Density-matrix conditions for a wheel with 6 spokes in the extended Hubbard model

The seven sites have one orbital each, and the 12 bonds are 1–2–…–7, 1–6, 1–7, 2–7, 3–7, 4–7 and 5–7. The Hamiltonian is H = −t Σ hᵢⱼ + U Σ nᵢ↑nᵢ↓ + V Σ (nᵢ − 1)(nⱼ − 1), where hᵢⱼ = Σσ (c†ᵢσ cⱼσ + h.c.) hops along a bond. Here t = 1, U = 2 and V = 0.5 on the bonds, so energies are in units of t.

We bound E₀, the lowest energy of this finite lattice model with seven electrons and any spin, by minimizing ⟨H⟩ under conditions that every two-electron density matrix obeys. The dual solutions are verified in interval arithmetic.

Bounds are rounded outwards (lower ones down, upper ones up). Gaps, gains and their percentages come from the printed numbers.

The one-electron levels are −3.646, −1 (twice), 1 (twice), 1.646 and 2, so seven free electrons leave an open shell, with one in the two orbitals at 1. The best determinant found gives E₀ ≤ −7.510 and a Lanczos vector of spin 1/2 over 1225 determinants gives E₀ ≤ −7.753, a correlation energy of 0.243.

Averaged over spin rotations and the 12 permutations of the sites that preserve H, the one- and two-electron density matrices have 86 distinct entries, which fix ⟨H⟩ and are tied by ⟨Σnᵢ⟩ = 7 and ⟨c†c(Σnᵢ − 7)⟩ = 0. Condition D asks for ⟨A†A⟩ ≥ 0 for every combination A of products cc, which gives blocks of 28 singlet and 21 triplet pairs. Alone, it lets all 21 electron pairs take the ground state of two electrons with the one-body terms divided by 6, after the products of charges are expanded. That energy is at least −1.4142 for a singlet and −1.1686 for a triplet, so E₀ ≥ 6 + 21×(−1.4142) = −23.6982. This puts 6.30 electrons in one orbital.

Q does the same for c†c†, and G for c†c less a constant, with 49 charge and 49 spin operators. T1 and T2 ask for ⟨A†A + AA†⟩ ≥ 0 with A made of ccc or of c†cc, in which three-electron terms cancel; T2 has 343 spin-½ and 147 spin-3/2 operators. Symmetry splits the blocks further.

conditions | largest block | seconds | E₀ ≥ | gap/correlation energy
DQ | 11 | 0.04 | −8.647 | 368%
DG | 15 | 0.08 | −8.030 | 114%
DQG | 15 | 0.09 | −7.978 | 93%
DQG + T1 | 30 | 0.2 | −7.860 | 44%
DQG + T2 terms within a bond | 24 | 0.2 | −7.978 | 93%
DQG + T2 terms on any two sites | 39 | 0.2 | −7.965 | 87%
DQG + T1 + T2 | 93 | 1.1 | −7.834 | 33%
DQG at Sᶻ = ½, without the spin average | 29 | 0.4 | −7.888 | 56%

The optima found violate the missing conditions by these lowest eigenvalues, for A with a unit vector of coefficients over distinct products of spin orbitals.

optimum | Q (singlet, triplet) | G (charge, spin) | T1 (spin ½, 3/2) | T2 (spin ½, 3/2)
D | −2.3, −2.3 | −2.9, −16 | −2.5, −2.5 | −16, −16
DQ | imposed | −0.33, −0.081 | −0.17, −0.066 | −0.38, −0.19
DG | −0.016, −0.018 | imposed | −0.032, −0.030 | −0.033, −0.030
DQG | imposed | imposed | −0.021, −0.015 | −0.026, −0.023
DQG + T1 | imposed | imposed | imposed | −0.0066, −0.0047

A most violated T2 operator at the DQG optimum has 0.1%, 44.8% and 55.1% of its weight on one, two and three sites. Of the 0.144 that T1 and T2 gain together, T1 alone brings 82% and T2 within bonds 0%. Taking one block out of DQG lowers its unrounded bound by 0.444 for G's charge block, 0.116 for G's spin block, 0.089 for D's singlets, 0.026 for Q's singlets, 0.016 for Q's triplets and 0.001 for D's triplets. Some of the uncertified optimal moments compare with the symmetry-averaged trial state's as follows.

moment | DQ | DQG | all five | trial state
⟨n₁⟩ | 1.036 | 1.052 | 1.055 | 1.058
⟨n₇⟩ | 0.787 | 0.689 | 0.672 | 0.655
⟨n₁↑n₁↓⟩ | 0.141 | 0.195 | 0.215 | 0.228
⟨n₇↑n₇↓⟩ | 0.071 | 0.075 | 0.088 | 0.094
⟨h₁₂⟩ | 0.849 | 0.908 | 0.916 | 0.920
⟨h₁₇⟩ | 0.721 | 0.738 | 0.745 | 0.753
⟨S₁·S₂⟩ | −0.165 | −0.122 | −0.110 | −0.101
⟨S₁·S₇⟩ | −0.108 | −0.074 | −0.064 | −0.061
natural occupation 3 | 1.868 | 1.939 | 1.950 | 1.960
natural occupation 4 | 0.511 | 0.521 | 0.515 | 0.517
natural occupation 5 | 0.511 | 0.521 | 0.515 | 0.517

As the electron number N varies, the first three rungs give these lower bounds.

N | best determinant | trial spin | E₀ ≤ | DQ | DG | DQG | last gap/correlation energy
3 | −6.428 | 1/2 | −6.492 | −6.615 | −6.516 | −6.516 | 38%
4 | −7.950 | 1 | −8.044 | −8.305 | −8.091 | −8.091 | 50%
5 | −8.726 | 1/2 | −8.905 | −9.405 | −9.092 | −9.016 | 62%
6 | −9.230 | 0 | −9.481 | −10.004 | −9.559 | −9.552 | 28%
7 | −7.510 | 1/2 | −7.753 | −8.647 | −8.030 | −7.978 | 93%
8 | −5.494 | 1 | −5.730 | −6.499 | −6.013 | −5.915 | 78%
9 | −2.805 | 1/2 | −3.050 | −3.588 | −3.396 | −3.185 | 55%